Which rows of the Q and G conditions a lower bound can do without

Example 1: the molecule CH₄OSi (SMILES C[SiH]=O), in 3-21G

The molecule CH₄OSi (SMILES C[SiH]=O). Its nuclei are fixed at these points, in Å:
C −0.269 −1.556 0
Si 0.359 0.228 0
O −0.504 1.463 0
H4 0.075 −2.104 −0.875
H5 −1.356 −1.583 0
H6 0.075 −2.104 0.875
H7 1.817 0.228 0
We keep 18 electrons in 32 localized RHF/3-21G orbitals, and freeze 14 core electrons. Filled in Hartree–Fock: 1 = σ(C–Si), 2 = σ(C–H4), 3 = σ(C–H5), 4 = σ(C–H6), 5 = σ(Si–O), 6 = πz(Si–O), 7 = σ(Si–H7), 8 = sp(O), 9 = p(O). Empty: 10 = σ*(C–Si), 11 = σ*(C–H4), 12 = σ*(C–H5), 13 = σ*(C–H6), 14 = σ*(Si–O), 15 = πz*(Si–O), 16 = σ*(Si–H7). Outer (empty, and beyond the valence shells): 17–20 = s, px, py, pz on C; 21–24 = s, px, py, pz on Si; 25–28 = s, px, py, pz on O; 29 = s on H4; 30 = s on H5; 31 = s on H6; 32 = s on H7.

H is the Hamiltonian in these orbitals, defined by its integrals rounded to doubles, and E₀ is its lowest singlet energy, in this finite basis and not the continuum. Energies are in millihartree, measured from the Hartree–Fock energy, rounded to −401.80221 hartree. Hartree–Fock means the solution that our iterations reach, which need not be the lowest. Bounds are proved, rounding errors included, and other numbers are only computed. The bounds are rounded outwards, and the windows between them come from the printed numbers, as do percentages. A solve can stop short of its optimum, usually by under 0.1 millihartree, so two solves of the same program can differ slightly.

A lower bound L comes from a semidefinite program that writes H − L as a sum of squares, plus terms that vanish at this electron number and spin. The P, Q and G conditions supply the squares O†O in which O is a sum of terms a_p a_q (P), of terms a†_p a†_q (Q), or of terms a†_p a_q and a constant (G). The T2′ condition supplies (C + u)†(C + u) + (C + v)(C + v)†, whose three-body parts cancel. Here C is a sum of cubic terms a†_p a_q a_r, and u and v are sums of single annihilators. We use the doublet part of T2′, in which C has spin ½ and is a sum of terms E_pq a_r, where E_pq = a†_p↑ a_q↑ + a†_p↓ a_q↓. The dual program minimizes the energy over one- and two-electron density matrices that give the vanishing terms a zero mean and no allowed square a negative one. No real state need have these relaxed density matrices. A square's mean is a quadratic form in its coefficients, so each condition says that this form's matrix has no negative eigenvalue. To write it, we normal-order the terms with respect to Hartree–Fock, and count distinct products of spin-orbital operators as orthonormal.

An upper bound comes from a trial state, for which we try two or more choices of orbitals and starting point, suggested by a rough solve with T2′, and keep the most promising. Apart from the bound, we compute the state's second-order perturbation correction, from a random sample of its terms if there are too many to sum.

A selected-CI trial state of about 500,000 determinants in localized orbitals gives E₀ ≤ −302.7, and second-order perturbation theory would lower its energy by 6.0. P, Q and G give E₀ ≥ −391.3, so the window between the bounds is 88.6 wide.

We also impose T2′ on the 16384 index triples pqr with at most one outer index, and keep it throughout this search. Then E₀ ≥ −322.3, a window of 19.6.

Each of P, Q and G splits into blocks by the spin of O, with a row for each of its orthonormal two-operator terms. The table describes an optimal certificate, apart from its T2′ squares. A block's weight is the sum of its squared coefficients, its rank counts the orthogonal squares that weigh over 1 millihartree, and its slack is the mean of its squares in the trial state. A spin multiplet of squares counts once in the rank, and in full in the weight. With T2′, the ranks can depend on how many squares our solver starts with, and need not be what the optimum requires.
block | rows | rank | weight | slack
singlet P | 528 | 175 | 13000 | 0.8
triplet P | 496 | 150 | 15000 | 0.3
singlet Q | 528 | 14 | 2700 | 0.9
triplet Q | 496 | 2 | 48 | 0.0
singlet G | 1024 | 75 | 13000 | 6.0
triplet G | 1024 | 29 | 800 | 0.1

We now remove rows from Q and G, to make the program smaller. We sort the orbitals into classes: f = 1–9 (filled); e = 10–16 (empty valence); o = 17–32 (outer). The rows f†o of G are the terms a†_p a_q with p in f and q in o, the rows f†o† of Q are the terms a†_p a†_q, and ∗ is any orbital. Each round tries several removals, solves each roughly to find its loss, and keeps the one that loses least per row. We then solve that one accurately, so its bound can differ a little from what the loss suggests. Before solving, we find the rows' weight in the present certificate, and their deletion cost: the mean that the squares would have at the relaxed density matrices, where they now vanish, if we just deleted those terms.

A round's candidates are all such sets of rows, each within one block, that hold over 3.5% of the rows left in Q and G, counting as one any that would remove the same pairs of orbitals from the same block. If we have more than eight to choose from, we try the four with the lowest value of (deletion cost + 0.01 × weight + 0.3)/rows^1.5, and four others at random. We leave out of the tables any whose solve doesn't converge. We stop after 11 rounds, or sooner if our losses reach half the window of P, Q and G, or if a round has fewer than four removals to compare.

Round 1, with 3072 rows of Q and G. We try 8 of the 38 candidates.
removal | rows | weight | deletion cost
(a) o†o† from singlet Q | 136 | 3.8 | 3.8
(b) ∗†∗† from singlet Q | 528 | 2700 | 0.00
(c) e†o† from triplet Q | 112 | 0.0 | 0.02
(d) e†∗† from triplet Q | 196 | 0.2 | 0.06
(e) o†∗† from triplet Q | 376 | 0.1 | 0.04
(f) ∗†∗† from triplet Q | 496 | 48 | 0.00
(g) ∗†e from singlet G | 224 | 2400 | 74.5
(h) o†∗ from triplet G | 512 | 48 | 0.33
Losses (here and below, from the unrounded bounds), smallest first: (f) 0.01, (c) 0.01, (d) 0.01, (e) 0.01, (h) 0.04, (a) 2.3, (b) 2.4, (g) 24.9.
We remove (f), which leaves E₀ ≥ −322.3, a window of 19.6.

Round 2, with 2576 rows of Q and G. We try 8 of the 31 candidates.
removal | rows | weight | deletion cost
(a) f†∗† from singlet Q | 252 | 2600 | 20.1
(b) f†∗ from singlet G | 288 | 7800 | 160
(c) f†∗ from triplet G | 288 | 750 | 0.60
(d) e†∗ from triplet G | 224 | 17 | 0.29
(e) o†o from triplet G | 256 | 46 | 0.10
(f) o†∗ from triplet G | 512 | 47 | 0.33
(g) ∗†f from triplet G | 288 | 9.5 | 0.50
(h) ∗†o from triplet G | 512 | 780 | 0.28
Losses, smallest first: (d) 0.03, (e) 0.03, (f) 0.04, (c) 0.04, (g) 0.04, (h) 0.04, (a) 2.4, (b) 66.3.
We remove (f), which leaves E₀ ≥ −322.3, a window of 19.6.

Round 3, with 2064 rows of Q and G. We try 8 of the 29 candidates.
removal | rows | weight | deletion cost
(a) f†o† from singlet Q | 144 | 4.2 | 0.07
(b) f†∗ from singlet G | 288 | 8000 | 160
(c) e†∗ from singlet G | 224 | 1900 | 101
(d) o†∗ from singlet G | 512 | 2900 | 51.4
(e) f†f from triplet G | 81 | 0.0 | 0.00
(f) e†∗ from triplet G | 224 | 1.1 | 0.01
(g) ∗†f from triplet G | 144 | 0.0 | 0.01
(h) ∗†∗ from triplet G | 512 | 230 | 0.00
Losses, smallest first: (f) 0.00, (e) 0.00, (g) 0.00, (h) 0.00, (a) 0.08, (c) 35.9, (b) 72.8, (d) 87.0.
We remove (f), which leaves E₀ ≥ −322.3, a window of 19.6.

Round 4, with 1840 rows of Q and G. We try 8 of the 23 candidates.
removal | rows | weight | deletion cost
(a) f†o† from singlet Q | 144 | 4.2 | 0.07
(b) o†∗† from singlet Q | 392 | 9.7 | 5.5
(c) ∗†∗† from singlet Q | 528 | 2700 | 0.00
(d) f†o from singlet G | 144 | 4500 | 25.5
(e) e†∗ from singlet G | 224 | 1900 | 101
(f) f†f from triplet G | 81 | 0.0 | 0.00
(g) f†o from triplet G | 144 | 140 | 0.00
(h) f†∗ from triplet G | 288 | 140 | 0.00
Losses, smallest first: (h) 0.00, (f) 0.00, (g) 0.00, (a) 0.08, (b) 2.5, (c) 2.5, (d) 25.7, (e) 36.1.
We remove (h), which leaves E₀ ≥ −322.3, a window of 19.6.

Round 5, with 1552 rows of Q and G. We try 8 of the 23 candidates.
removal | rows | weight | deletion cost
(a) f†o† from singlet Q | 144 | 4.2 | 0.07
(b) e†o† from singlet Q | 112 | 1.8 | 1.7
(c) o†∗† from singlet Q | 392 | 9.7 | 5.5
(d) f†e from singlet G | 63 | 1500 | 51.1
(e) f†o from singlet G | 144 | 4500 | 25.5
(f) o†e from singlet G | 112 | 56 | 1.1
(g) o†o from singlet G | 256 | 2800 | 13.3
(h) ∗†f from singlet G | 288 | 2100 | 158
Losses, smallest first: (a) 0.08, (b) 1.3, (f) 1.4, (c) 2.5, (d) 17.7, (e) 25.7, (h) 65.1, (g) 87.7.
We remove (a), which leaves E₀ ≥ −322.4, a window of 19.7.

Round 6, with 1408 rows of Q and G. We try 8 of the 22 candidates.
removal | rows | weight | deletion cost
(a) f†e† from singlet Q | 63 | 19 | 0.39
(b) e†o† from singlet Q | 112 | 1.8 | 1.7
(c) o†o† from singlet Q | 136 | 3.7 | 3.7
(d) o†∗† from singlet Q | 248 | 5.5 | 5.4
(e) e†o from singlet G | 112 | 920 | 3.5
(f) e†∗ from singlet G | 224 | 1900 | 101
(g) o†f from singlet G | 144 | 35 | 34.4
(h) o†e from singlet G | 112 | 56 | 1.1
Losses, smallest first: (a) 0.47, (b) 1.3, (h) 1.4, (c) 2.3, (d) 2.4, (e) 6.5, (g) 20.2, (f) 36.2.
We remove (a), which leaves E₀ ≥ −322.9, a window of 20.2.

Round 7, with 1345 rows of Q and G. We try 8 of the 21 candidates.
removal | rows | weight | deletion cost
(a) e†o† from singlet Q | 112 | 1.4 | 1.4
(b) e†∗† from singlet Q | 140 | 15 | 14.8
(c) o†o† from singlet Q | 136 | 3.4 | 3.4
(d) o†∗† from singlet Q | 248 | 4.8 | 4.7
(e) e†f from singlet G | 63 | 71 | 71.3
(f) e†e from singlet G | 49 | 880 | 21.2
(g) o†e from singlet G | 112 | 56 | 1.0
(h) ∗†e from singlet G | 224 | 2500 | 75.1
Losses, smallest first: (a) 1.0, (g) 1.4, (d) 1.9, (b) 1.9, (c) 1.9, (f) 10.0, (e) 24.0, (h) 25.9.
We remove (d), which leaves E₀ ≥ −324.8, a window of 22.1.

Round 8, with 1097 rows of Q and G. We try 8 of the 18 candidates.
removal | rows | weight | deletion cost
(a) f†f† from singlet Q | 45 | 69 | 0.27
(b) ∗†∗† from singlet Q | 73 | 69 | 0.00
(c) f†e from singlet G | 63 | 1900 | 51.8
(d) e†e from singlet G | 49 | 1000 | 23.8
(e) e†∗ from singlet G | 224 | 2000 | 103
(f) o†e from singlet G | 112 | 56 | 1.1
(g) o†o from singlet G | 256 | 3000 | 14.9
(h) ∗†∗ from singlet G | 1024 | 15000 | 1.2
Losses, smallest first: (a) 0.01, (b) 0.02, (f) 1.4, (d) 10.4, (c) 18.2, (e) 36.4, (g) 86.2, (h) 90.9.
We remove (a), which leaves E₀ ≥ −324.8, a window of 22.1.

Round 9, with 1052 rows of Q and G. We try 8 of the 16 candidates.
removal | rows | weight | deletion cost
(a) f†f from singlet G | 81 | 2400 | 55.4
(b) e†f from singlet G | 63 | 70 | 70.4
(c) e†o from singlet G | 112 | 920 | 3.6
(d) o†e from singlet G | 112 | 56 | 1.0
(e) o†o from singlet G | 256 | 3000 | 14.8
(f) o†∗ from singlet G | 512 | 3100 | 52.8
(g) ∗†e from singlet G | 224 | 3000 | 77.9
(h) ∗†∗ from singlet G | 1024 | 15000 | 1.2
Losses, smallest first: (d) 1.4, (c) 6.2, (b) 23.9, (g) 26.0, (a) 40.5, (e) 86.2, (f) 88.0, (h) 91.0.
We remove (d), which leaves E₀ ≥ −326.2, a window of 23.5.

Round 10, with 940 rows of Q and G. We try 8 of the 15 candidates.
removal | rows | weight | deletion cost
(a) e†o from singlet G | 112 | 1100 | 4.9
(b) e†∗ from singlet G | 224 | 2100 | 98.8
(c) o†f from singlet G | 144 | 32 | 32.0
(d) o†o from singlet G | 256 | 3100 | 16.2
(e) o†∗ from singlet G | 400 | 3100 | 50.2
(f) ∗†e from singlet G | 112 | 2700 | 72.6
(g) ∗†o from singlet G | 512 | 8900 | 41.0
(h) ∗†∗ from singlet G | 912 | 14000 | 1.2
Losses, smallest first: (a) 10.1, (c) 19.7, (f) 24.7, (b) 36.7, (d) 85.8, (e) 86.6, (g) 89.2, (h) 89.6.
We remove (a), which leaves E₀ ≥ −336.3, a window of 33.6.

Round 11, with 828 rows of Q and G. We try 8 of the 14 candidates.
removal | rows | weight | deletion cost
(a) f†e from singlet G | 63 | 1200 | 38.6
(b) e†f from singlet G | 63 | 61 | 61.1
(c) e†∗ from singlet G | 112 | 690 | 77.1
(d) o†f from singlet G | 144 | 33 | 32.7
(e) o†o from singlet G | 256 | 2600 | 17.6
(f) o†∗ from singlet G | 400 | 2600 | 52.2
(g) ∗†o from singlet G | 400 | 5700 | 39.9
(h) ∗†∗ from singlet G | 800 | 9000 | 1.1
Losses, smallest first: (a) 12.8, (d) 17.5, (b) 19.7, (c) 26.5, (e) 76.2, (f) 76.8, (g) 79.1, (h) 79.4.
We remove (h), which leaves E₀ ≥ −415.7, a window of 113.0.

In all, removing 99% of the rows of Q and G has taken the window from 19.6 to 113.0.

Example 2: glycolic acid with its C3–O4 bond stretched to 2.00 Å, in the valence orbitals of 6-31G

The definitions and methods carry over from above, with every symbol now referring to this example.

Glycolic acid (C₂H₄O₃, SMILES OCC(=O)O, with its heavy atoms numbered from the left), with its C3–O4 bond stretched from 1.20 to 2.00 Å. Its nuclei are fixed at these points, in Å:
O1 −0.103 1.877 0
C2 −0.908 0.736 0
C3 −0.066 −0.52 0
O4 1.933 −0.48 0
O5 −0.788 −1.636 0
H6 0.822 1.58 0
H7 −1.554 0.727 0.888
H8 −1.554 0.727 −0.888
H9 −0.212 −2.418 0
We keep 30 electrons in 24 localized RHF/6-31G valence orbitals, freeze 10 core electrons and leave out everything beyond the span of the intrinsic atomic orbitals (built on a minimal ANO-RCC basis). Filled in Hartree–Fock: 1 = sp(O1), 2 = pz(O1), 3 = σ(O1–C2), 4 = σ(O1–H6), 5 = σ(C2–C3), 6 = σ(C2–H7), 7 = σ(C2–H8), 8 = σ(C3–O4), 9 = σ(C3–O5), 10 = s(O4), 11 = p(O4), 12 = pz(O4), 13 = sp(O5), 14 = pz(O5), 15 = σ(O5–H9). Empty: 16 = σ*(O1–C2), 17 = σ*(O1–H6), 18 = σ*(C2–C3), 19 = σ*(C2–H7), 20 = σ*(C2–H8), 21 = σ*(C3–O4), 22 = πz*(C3–O5), 23 = σ*(C3–O5), 24 = σ*(O5–H9).

Energies are in millihartree, measured from the Hartree–Fock energy, rounded to −302.30901 hartree.

A selected-CI trial state of about 1 million determinants in localized orbitals gives E₀ ≤ −278.2, and second-order perturbation theory would lower its energy by 1.9. P, Q and G give E₀ ≥ −385.1, so the window between the bounds is 106.9 wide.

We also impose T2′ on the 9450 index triples pqr with at least two indices occupied in the mean field, and keep it throughout this search. Then E₀ ≥ −324.9, a window of 46.7.

The table describes an optimal certificate, apart from its T2′ squares.
block | rows | rank | weight | slack
singlet P | 300 | 36 | 2100 | 3.1
triplet P | 276 | 11 | 55 | 0.1
singlet Q | 300 | 69 | 8500 | 3.0
triplet Q | 276 | 34 | 4500 | 1.2
singlet G | 576 | 52 | 12000 | 20.4
triplet G | 576 | 28 | 3500 | 1.8

We now remove rows from Q and G, to make the program smaller. We sort the orbitals into classes: n = 1, 2, 10–14 (filled, on one atom); f = 3–9, 15 (other filled); e = 16–24 (empty). The rows n†e of G are the terms a†_p a_q with p in n and q in e, the rows n†e† of Q are the terms a†_p a†_q, and ∗ is any orbital.

Round 1, with 1728 rows of Q and G. We try 8 of the 38 candidates.
removal | rows | weight | deletion cost
(a) e†∗† from singlet Q | 180 | 360 | 34.9
(b) e†f from singlet G | 72 | 100 | 97.5
(c) ∗†e from singlet G | 216 | 7400 | 236
(d) n†∗ from triplet G | 168 | 740 | 2.2
(e) e†n from triplet G | 63 | 1.6 | 1.4
(f) ∗†n from triplet G | 168 | 84 | 2.2
(g) ∗†e from triplet G | 216 | 3300 | 20.4
(h) ∗†∗ from triplet G | 576 | 3500 | 0.00
Losses (here and below, from the unrounded bounds), smallest first: (e) 0.56, (d) 0.80, (f) 0.86, (g) 3.5, (h) 3.5, (a) 21.1, (b) 101, (c) 3020.
We remove (d), which leaves E₀ ≥ −325.6, a window of 47.4.

Round 2, with 1560 rows of Q and G. We try 8 of the 41 candidates.
removal | rows | weight | deletion cost
(a) f†e† from triplet Q | 72 | 1100 | 3.0
(b) ∗†∗† from triplet Q | 276 | 4800 | 0.00
(c) f†n from singlet G | 56 | 66 | 2.9
(d) ∗†n from singlet G | 168 | 1700 | 86.6
(e) f†n from triplet G | 56 | 6.2 | 0.13
(f) e†n from triplet G | 63 | 0.8 | 0.73
(g) ∗†n from triplet G | 119 | 7.0 | 0.85
(h) ∗†∗ from triplet G | 408 | 2300 | 0.00
Losses, smallest first: (e) 0.09, (a) 0.48, (f) 0.50, (g) 0.60, (b) 1.4, (c) 2.0, (h) 2.7, (d) 364.
We remove (e), which leaves E₀ ≥ −325.7, a window of 47.5.

Round 3, with 1504 rows of Q and G. We try 8 of the 39 candidates.
removal | rows | weight | deletion cost
(a) n†f† from singlet Q | 56 | 1900 | 7.2
(b) f†∗† from singlet Q | 164 | 4000 | 24.8
(c) e†∗† from singlet Q | 180 | 400 | 35.1
(d) e†f from singlet G | 72 | 100 | 98.3
(e) f†f from triplet G | 64 | 62 | 0.48
(f) e†n from triplet G | 63 | 0.8 | 0.73
(g) e†e from triplet G | 81 | 170 | 2.5
(h) ∗†∗ from triplet G | 352 | 2300 | 0.00
Losses, smallest first: (e) 0.36, (f) 0.51, (a) 2.5, (g) 2.5, (h) 2.6, (b) 11.0, (c) 21.7, (d) 104.
We remove (e), which leaves E₀ ≥ −326.1, a window of 47.9.

Round 4, with 1440 rows of Q and G. We try 8 of the 36 candidates.
removal | rows | weight | deletion cost
(a) n†e† from singlet Q | 63 | 240 | 4.0
(b) f†∗† from singlet Q | 164 | 4000 | 24.8
(c) f†e† from triplet Q | 72 | 1200 | 3.1
(d) ∗†e from singlet G | 216 | 8100 | 240
(e) e†n from triplet G | 63 | 0.8 | 0.68
(f) e†e from triplet G | 81 | 120 | 2.1
(g) e†∗ from triplet G | 216 | 140 | 17.7
(h) ∗†∗ from triplet G | 288 | 2000 | 0.00
Losses, smallest first: (e) 0.48, (c) 0.50, (f) 2.2, (g) 2.2, (h) 2.2, (a) 2.9, (b) 11.0, (d) 3070.
We remove (c), which leaves E₀ ≥ −326.6, a window of 48.4.

Round 5, with 1368 rows of Q and G. We try 8 of the 36 candidates.
removal | rows | weight | deletion cost
(a) n†e† from triplet Q | 63 | 130 | 0.23
(b) e†∗† from triplet Q | 99 | 130 | 0.78
(c) f†∗ from singlet G | 192 | 6800 | 206
(d) ∗†f from singlet G | 192 | 2800 | 164
(e) f†e from triplet G | 72 | 1800 | 17.6
(f) e†n from triplet G | 63 | 0.8 | 0.69
(g) ∗†e from triplet G | 153 | 2000 | 15.7
(h) ∗†∗ from triplet G | 288 | 2000 | 0.00
Losses, smallest first: (a) 0.22, (f) 0.48, (b) 0.49, (e) 2.3, (g) 2.3, (h) 2.3, (d) 597, (c) 956.
We remove (a), which leaves E₀ ≥ −326.8, a window of 48.6.

Round 6, with 1305 rows of Q and G. We try 8 of the 34 candidates.
removal | rows | weight | deletion cost
(a) n†f† from singlet Q | 56 | 1800 | 7.0
(b) ∗†∗† from triplet Q | 141 | 1800 | 0.00
(c) n†n from singlet G | 49 | 1700 | 61.5
(d) e†n from triplet G | 63 | 0.8 | 0.68
(e) e†e from triplet G | 81 | 120 | 2.3
(f) e†∗ from triplet G | 216 | 140 | 17.6
(g) ∗†e from triplet G | 153 | 2000 | 15.7
(h) ∗†∗ from triplet G | 288 | 2000 | 0.00
Losses, smallest first: (d) 0.48, (b) 0.74, (a) 2.4, (e) 2.4, (f) 2.4, (g) 2.4, (h) 2.4, (c) 308.
We remove (b), which leaves E₀ ≥ −327.5, a window of 49.3.

Round 7, with 1164 rows of Q and G. We try 8 of the 31 candidates.
removal | rows | weight | deletion cost
(a) e†e† from singlet Q | 45 | 44 | 34.7
(b) n†∗ from singlet G | 168 | 3300 | 73.1
(c) f†n from singlet G | 56 | 72 | 3.1
(d) f†∗ from singlet G | 192 | 6800 | 206
(e) e†n from triplet G | 63 | 0.8 | 0.69
(f) e†e from triplet G | 81 | 120 | 2.3
(g) e†∗ from triplet G | 216 | 140 | 17.9
(h) ∗†∗ from triplet G | 288 | 2000 | 0.00
Losses, smallest first: (e) 0.49, (c) 2.3, (f) 2.4, (g) 2.4, (h) 2.4, (a) 19.8, (b) 450, (d) 965.
We remove (e), which leaves E₀ ≥ −328.0, a window of 49.8.

Round 8, with 1101 rows of Q and G. We try 8 of the 30 candidates.
removal | rows | weight | deletion cost
(a) f†e† from singlet Q | 72 | 120 | 3.9
(b) ∗†∗† from singlet Q | 300 | 7900 | 0.00
(c) f†e from singlet G | 72 | 4400 | 136
(d) e†n from singlet G | 63 | 25 | 21.3
(e) ∗†f from singlet G | 192 | 2700 | 165
(f) e†e from triplet G | 81 | 120 | 2.0
(g) e†∗ from triplet G | 153 | 130 | 11.0
(h) ∗†∗ from triplet G | 225 | 1300 | 0.00
Losses, smallest first: (h) 1.9, (f) 1.9, (g) 1.9, (a) 3.5, (d) 22.2, (b) 23.6, (c) 407, (e) 601.
We remove (h), which leaves E₀ ≥ −329.9, a window of 51.7.

Round 9, with 876 rows of Q and G. We try 8 of the 25 candidates.
removal | rows | weight | deletion cost
(a) n†e† from singlet Q | 63 | 140 | 3.5
(b) f†e† from singlet Q | 72 | 110 | 3.9
(c) e†∗† from singlet Q | 180 | 290 | 34.2
(d) n†f from singlet G | 56 | 170 | 2.4
(e) n†∗ from singlet G | 168 | 3100 | 73.3
(f) f†n from singlet G | 56 | 77 | 3.3
(g) e†e from singlet G | 81 | 2600 | 130
(h) ∗†∗ from singlet G | 576 | 14000 | 2.1
Losses, smallest first: (d) 2.1, (f) 2.5, (a) 2.8, (b) 3.6, (c) 21.6, (e) 452, (g) 3790, (h) 3800.
We remove (d), which leaves E₀ ≥ −332.0, a window of 53.8.

Round 10, with 820 rows of Q and G. We try 8 of the 24 candidates.
removal | rows | weight | deletion cost
(a) n†e† from singlet Q | 63 | 150 | 4.0
(b) f†e† from singlet Q | 72 | 120 | 4.1
(c) f†∗† from singlet Q | 164 | 3800 | 23.8
(d) e†e† from singlet Q | 45 | 47 | 35.9
(e) f†n from singlet G | 56 | 73 | 3.0
(f) e†f from singlet G | 72 | 100 | 96.4
(g) ∗†e from singlet G | 216 | 8700 | 237
(h) ∗†∗ from singlet G | 520 | 13000 | 1.8
Losses, smallest first: (e) 2.8, (a) 3.5, (b) 4.0, (c) 13.3, (d) 21.5, (f) 111, (g) 3790, (h) 3790.
We remove (e), which leaves E₀ ≥ −334.8, a window of 56.6.

Round 11, with 764 rows of Q and G. We try 8 of the 24 candidates.
removal | rows | weight | deletion cost
(a) n†e† from singlet Q | 63 | 230 | 4.8
(b) f†e† from singlet Q | 72 | 150 | 4.7
(c) e†∗† from singlet Q | 180 | 430 | 34.7
(d) ∗†∗† from singlet Q | 300 | 8600 | 0.00
(e) f†e from singlet G | 72 | 5000 | 139
(f) e†n from singlet G | 63 | 24 | 20.2
(g) e†f from singlet G | 72 | 100 | 95.7
(h) ∗†∗ from singlet G | 464 | 13000 | 1.8
Losses, smallest first: (a) 4.1, (b) 4.7, (f) 22.9, (c) 25.4, (d) 28.1, (g) 112, (e) 474, (h) 3790.
We remove (a), which leaves E₀ ≥ −338.9, a window of 60.7.

In all, removing 59% of the rows of Q and G has taken the window from 46.7 to 60.7.